From density inequalities to an energy bound: Pa³⁵⁺

The protactinium ion Pa³⁵⁺ has 56 electrons and a fixed nucleus, with H = Σᵢ(−½∇ᵢ² − 91/rᵢ) + W (continuum, nonrelativistic, atomic units), where W sums 1/rᵢⱼ over 1540 pairs. A state with density ρ has kinetic energy T ≥ K∫ρ^(5/3) with K = 2.235 (Lieb–Thirring, with Frank, Hundertmark, Jex and Nam's constant), and ⟨W⟩ ≥ D(ρ) − C∫ρ^(4/3) with C = 1.68 (Lieb–Oxford), where D is the Hartree energy. Use them to bound Pa³⁵⁺'s lowest energy E.

Bounds are rounded outwards (lower ones down, upper ones up). Gaps and percentages come from the printed numbers.

The Hartree–Fock determinant [Kr] 4d¹⁰ 4f¹⁰ ⁵I gives E ≤ −24384. It has T = 24385 against K∫ρ^(5/3) = 18095, and a repulsion 379 below its Hartree energy against the allowance C∫ρ^(4/3) = 826 (ρ spherically averaged). So Lieb–Thirring gives away 6290, or 26% of T, and Lieb–Oxford 447.

Without W, Lieb–Thirring gives E ≥ −1.471 × 91² × 56^(1/3) ≥ −46605, where the exact shells give −91²(2/2 + 8/8 + 18/18 + 28/32) ≥ −32089. To keep W, use D(ρ) ≥ ∫Vρ − D(σ), which drops D(ρ − σ) ≥ 0. Here σ is a sum of Gaussians of charges q and radii a, with the potential V = Σq erf(r/a)/r. Then E ≥ 56μ − D(σ) + ∫min[Kρ^(5/3) − Cρ^(4/3) − (91/r − V + μ)ρ], minimized over ρ at each point. With (q, a) = (0.82, 0.0052), (4.9, 0.025), (17, 0.079), (33.4, 0.22) and μ = −64, E ≥ −37168. That is still 5079 below the bare shells.

Instead, apply Lieb–Thirring only to a share ε of T, just to tame the concave term, and keep the rest exact. As f(ρ) = εKρ^(5/3) − Cρ^(4/3) ≥ −C²ρ/(4εK), that costs about εT + 56C²/(4εK) = 24385ε + 17.7/ε, which suggests ε ≈ 0.027. The full bound is best at ε = 0.026, which leaves 56 electrons in h = −0.487∇² − 91/r + V − C²/(0.104K), a shift of about 12.1. Then (q, a) = (1.2, 0.0093), (5.1, 0.037), (15.1, 0.1), (34.6, 0.28) gives D(σ) ≤ 7012.16 (the unrounded sum of self-energies near 61.8, 280, 910, 1706 and cross terms near 181, 204, 167, 815, 705, 1983) and, per electron, the lower bounds 1s² −3728.13, 2s² −685.06, 2p⁶ −663.33, 3s² −210.23, 3p⁶ −199.87, 3d¹⁰ −180.62, 4s² −89.22, 4p⁶ −84.51, 4d¹⁰ −75.84, 4f¹⁰ −64.14, so E ≥ −18317.54 − 7012.16 ≥ −25330.

A better line under f is a tangent to its convex envelope g, taken at the local value of σ: f(ρ) ≥ g(σ) + g′(σ)(ρ − σ). For ε = 0.037, g = f above ρ = (C/(2εK))³ = 1048, where the determinant has about 15 electrons. Now h = −0.4815∇² − 91/r + V + g′(σ), with (q, a) = (0.15, 0.0048), (1.2, 0.011), (5.2, 0.039), (15, 0.1), (34.7, 0.28). The tables give its terms at a few radii (adding V's parts as rounded), and then its filled levels beside the unscreened ones.

r | σ | V | g′(σ)
0.01 | 91700 | 15 + 96 + 147 + 169 + 140 = 567 | 179
0.02 | 20900 | 7 + 59 + 138 + 167 + 140 = 511 | 42.9
0.05 | 5420 | 3 + 24 + 97 + 156 + 138 = 418 | 3.18
0.1 | 1260 | 1 + 12 + 52 + 126 + 134 = 325 | −8.12
0.2 | 220 | 0.7 + 6.0 + 26.0 + 74.6 + 119.3 = 226.6 | −8.53
0.5 | 11.7 | 0.3 + 2.4 + 10.4 + 30.0 + 68.6 = 111.7 | −8.53
1 | under 0.001 | 0.1 + 1.2 + 5.2 + 15.0 + 34.7 = 56.2 | −8.53

subshell | electrons | −91²/(1.926n²) | determinant's orbital energy | level ≥
1s | 2 | −4300 | −3677 | −3623.49
2s | 2 | −1075 | −678 | −671.51
2p | 6 | −1075 | −657 | −652.66
3s | 2 | −478 | −204 | −205.19
3p | 6 | −478 | −194 | −195.80
3d | 10 | −478 | −175 | −177.92
4s | 2 | −269 | −81.2 | −85.17
4p | 6 | −269 | −76.3 | −80.74
4d | 10 | −269 | −67.3 | −72.38
4f | 10 | −269 | −55.5 | −60.84

With D(σ) ≤ 7088.45 (the unrounded sum of self-energies near 1.87, 52.2, 277, 898, 1716 and cross terms near 16.9, 22.4, 25.4, 21.0, 174, 202, 168, 820, 720, 1975) and ∫[σg′(σ) − g(σ)] ≤ 228.37, E ≥ −17857.32 − 7088.45 − 228.37 ≥ −25175. Other shares, with σ refitted, give:

ε | constant shift: E ≥ | tangent: E ≥ | gain
0.009 | −26192 | −26189 | 3
0.02 | −25383 | −25325 | 58
0.07 | −26069 | −25311 | 758
0.1 | −26854 | −25505 | 1349

Evaluating each step in the determinant splits the gap (uncertified):

step | constant, ε = 0.026 | tangent, ε = 0.037
Lieb–Oxford | 447 | 447
Lieb–Thirring on εT | 164 | 233
replacing f by a line | 324 | 102
D(ρ − σ) | 1 | 1
the rest (orbital relaxation, mesh and rounding) | 10 | 8

The pointwise, constant and tangent bounds miss the determinant by 52%, 3.9% and 3.2% of its energy. In the last, Lieb–Oxford causes 57% of the gap. The bound −25175 closes 90% of the bare shells' gap. Onsager's smearing, which needs no share of T, gives the best bound, E ≥ −24745. The pointwise, constant and tangent bounds took 0.6, 1 and 11 seconds, but the constant one started from the σ of Onsager's bound, which took 5.